Three lower bounds compared for a particle on the 3-sphere

(a) A particle on the unit 3-sphere has H = −∇² + V with V = −2 cos θ + 4 cos²θ (ħ²/2m = 1), where θ is the angle from a pole. E₀ is its lowest energy. Bound E₀ by a solvable potential, by a factorization and by Temple's inequality.
(b) As in (a), with V = −2 cos θ + 9 cos²θ.

Bounds are rounded outwards (lower ones down, upper ones up), and energy variances are rounded up. Gaps, percentages and ratios of misses come from the rounded numbers as printed.

(a) The ground state has no node, so work among functions of θ alone. Here ∇²ψ = ψ″ + 2ψ′ cot θ, with weight sin²θ. With c = cos θ ∈ [−1, 1], V = 4c² − 2c.

Without V, level n is n(n + 2). Since
  V + 1/4 = 4c² − 2c + 1/4 = 4(c − 1/4)² ≥ 0
min–max gives E₀ ≥ −1/4.

For real W(θ), integrating ‖ψ′ + Wψ‖² by parts gives H = A†A + U, with A = d/dθ + W and U = V + div W − W², where div W = W′ + 2W cot θ. As A†A ≥ 0, E₀ ≥ inf U, and a number lies under U if the difference can be written with no negative term. With W = (bc + a) sin θ, U = b²c⁴ + 2abc³ + (a² − b² + 4b + 4)c² + (−2ab + 3a − 2)c − a² − b, and inf U is largest near a = 0.442 and b = −0.857. For W = (13/30 − 5c/6) sin θ,
  div W = −10c²/3 + 13c/10 + 5/6 and W² = −25c⁴/36 + 13c³/18 + 38c²/75 − 13c/18 + 169/900
  U = 25c⁴/36 − 13c³/18 + 4c²/25 + c/45 + 581/900
  U − 16/25 = (25/36)(c² − 13c/25 − 3/100)² + c²/72 + (c/1800 + 71/14400) ≥ 0
so E₀ ≥ 16/25 = 0.64.

Let E₁ be the next level in this sector. Without V, level n is n(n + 2). Since
  V + 1/4 = 4c² − 2c + 1/4 = 4(c − 1/4)² ≥ 0
min–max gives E₁ ≥ 3 − 1/4 = 11/4. If E₁ ≥ ρ, then (H − E₀)(H − ρ) ≥ 0, so a state of mean energy η < ρ and variance σ² gives Temple's bounds η − σ²/(ρ − η) ≤ E₀ ≤ η.

For ψ = 1 + c/3 − c²/3, (H − 1)ψ = −4c⁴/3 + 2c³ + c² − 4c/3 − 1/3. Averaging over the normalized measure, ⟨cⁿ⁺²⟩/⟨cⁿ⟩ = (n + 1)/(n + 4) and odd moments vanish, so ⟨c²⟩ = 1/4, ⟨c⁴⟩ = 1/8, ⟨c⁶⟩ = 5/64 and ⟨c⁸⟩ = 7/128. Then
  ‖ψ‖² = ⟨c⁴/9 − 2c³/9 − 5c²/9 + 2c/3 + 1⟩ = 1/72 − 5/36 + 1 = 7/8
  (ψ, (H − 1)ψ) = ⟨4c⁶/9 − 10c⁵/9 − c⁴ + 25c³/9 + 2c²/3 − 13c/9 − 1/3⟩ = 5/144 − 1/8 + 1/6 − 1/3 = −37/144
  ‖(H − 1)ψ‖² = ⟨16c⁸/9 − 16c⁷/3 + 4c⁶/3 + 68c⁵/9 − 31c⁴/9 − 4c³ + 10c²/9 + 8c/9 + 1/9⟩ = 7/72 + 5/48 − 31/72 + 5/18 + 1/9 = 23/144
so η = 1 + (−37/144)/(7/8) = 89/126 and σ² = (23/144)/(7/8) − (37/126)² < 0.0964. Thus E₀ ≥ 89/126 − 0.0964/(11/4 − 89/126) > 0.659.

So 0.659 ≤ E₀ ≤ 0.707, a gap of 5.1% of the zero-point energy (0.947). Numerically (uncertified) E₀ ≈ 0.6969. On the same scale the lower bounds −0.250, 0.640 and 0.659 miss it by 100%, 6.0% and 4.0%, and the upper by 1.1%. Here Temple's inequality comes 0.0569/0.0379 ≈ 1.5 times closer than the factorization.

(b) With c = cos θ ∈ [−1, 1], V = 9c² − 2c.

Without V, level n is n(n + 2). Since
  V + 1/9 = 9c² − 2c + 1/9 = 9(c − 1/9)² ≥ 0
min–max gives E₀ ≥ −1/9.

With W = (bc + a) sin θ, U = b²c⁴ + 2abc³ + (a² − b² + 4b + 9)c² + (−2ab + 3a − 2)c − a² − b, and inf U is largest near a = 0.335 and b = −1.71. For W = (1/3 − 5c/3) sin θ,
  div W = −20c²/3 + c + 5/3 and W² = −25c⁴/9 + 10c³/9 + 8c²/3 − 10c/9 + 1/9
  U = 25c⁴/9 − 10c³/9 − c²/3 + c/9 + 14/9
  U − 61/40 = 25c⁴/9 − 10c³/9 − c²/3 + c/9 + 11/360 = (25/9)(c² − c/5 − 1/10)² + c²/9 + 1/360 ≥ 0
so E₀ ≥ 61/40 = 1.525.

Without V, level n is n(n + 2). Since
  V + 1/9 = 9c² − 2c + 1/9 = 9(c − 1/9)² ≥ 0
min–max gives E₁ ≥ 3 − 1/9 = 26/9.

For ψ = 1 + c/6 − 2c²/3, (H − 2)ψ = −6c⁴ + 17c³/6 + 14c²/3 − 11c/6 − 2/3. Averaging over the normalized measure, ⟨cⁿ⁺²⟩/⟨cⁿ⟩ = (n + 1)/(n + 4) and odd moments vanish, so ⟨c²⟩ = 1/4, ⟨c⁴⟩ = 1/8, ⟨c⁶⟩ = 5/64 and ⟨c⁸⟩ = 7/128. Then
  ‖ψ‖² = ⟨4c⁴/9 − 2c³/9 − 47c²/36 + c/3 + 1⟩ = 1/18 − 47/144 + 1 = 35/48
  (ψ, (H − 2)ψ) = ⟨4c⁶ − 26c⁵/9 − 311c⁴/36 + 29c³/6 + 173c²/36 − 35c/18 − 2/3⟩ = 5/16 − 311/288 + 173/144 − 2/3 = −67/288
  ‖(H − 2)ψ‖² = ⟨36c⁸ − 34c⁷ − 1727c⁶/36 + 436c⁵/9 + 349c⁴/18 − 188c³/9 − 103c²/36 + 22c/9 + 4/9⟩ = 63/32 − 8635/2304 + 349/144 − 103/144 + 4/9 = 287/768
so η = 2 + (−67/288)/(35/48) = 353/210 and σ² = (287/768)/(35/48) − (67/210)² < 0.411. Thus E₀ ≥ 353/210 − 0.411/(26/9 − 353/210) > 1.340.

So 1.525 ≤ E₀ ≤ 1.681, a gap of 8.9% of the zero-point energy (1.76). Numerically (uncertified) E₀ ≈ 1.6525. On the same scale the lower bounds −0.112, 1.525 and 1.340 miss it by 100%, 7.2% and 18%, and the upper by 1.6%. Here the factorization comes 0.3125/0.1275 ≈ 2.5 times closer than Temple's inequality.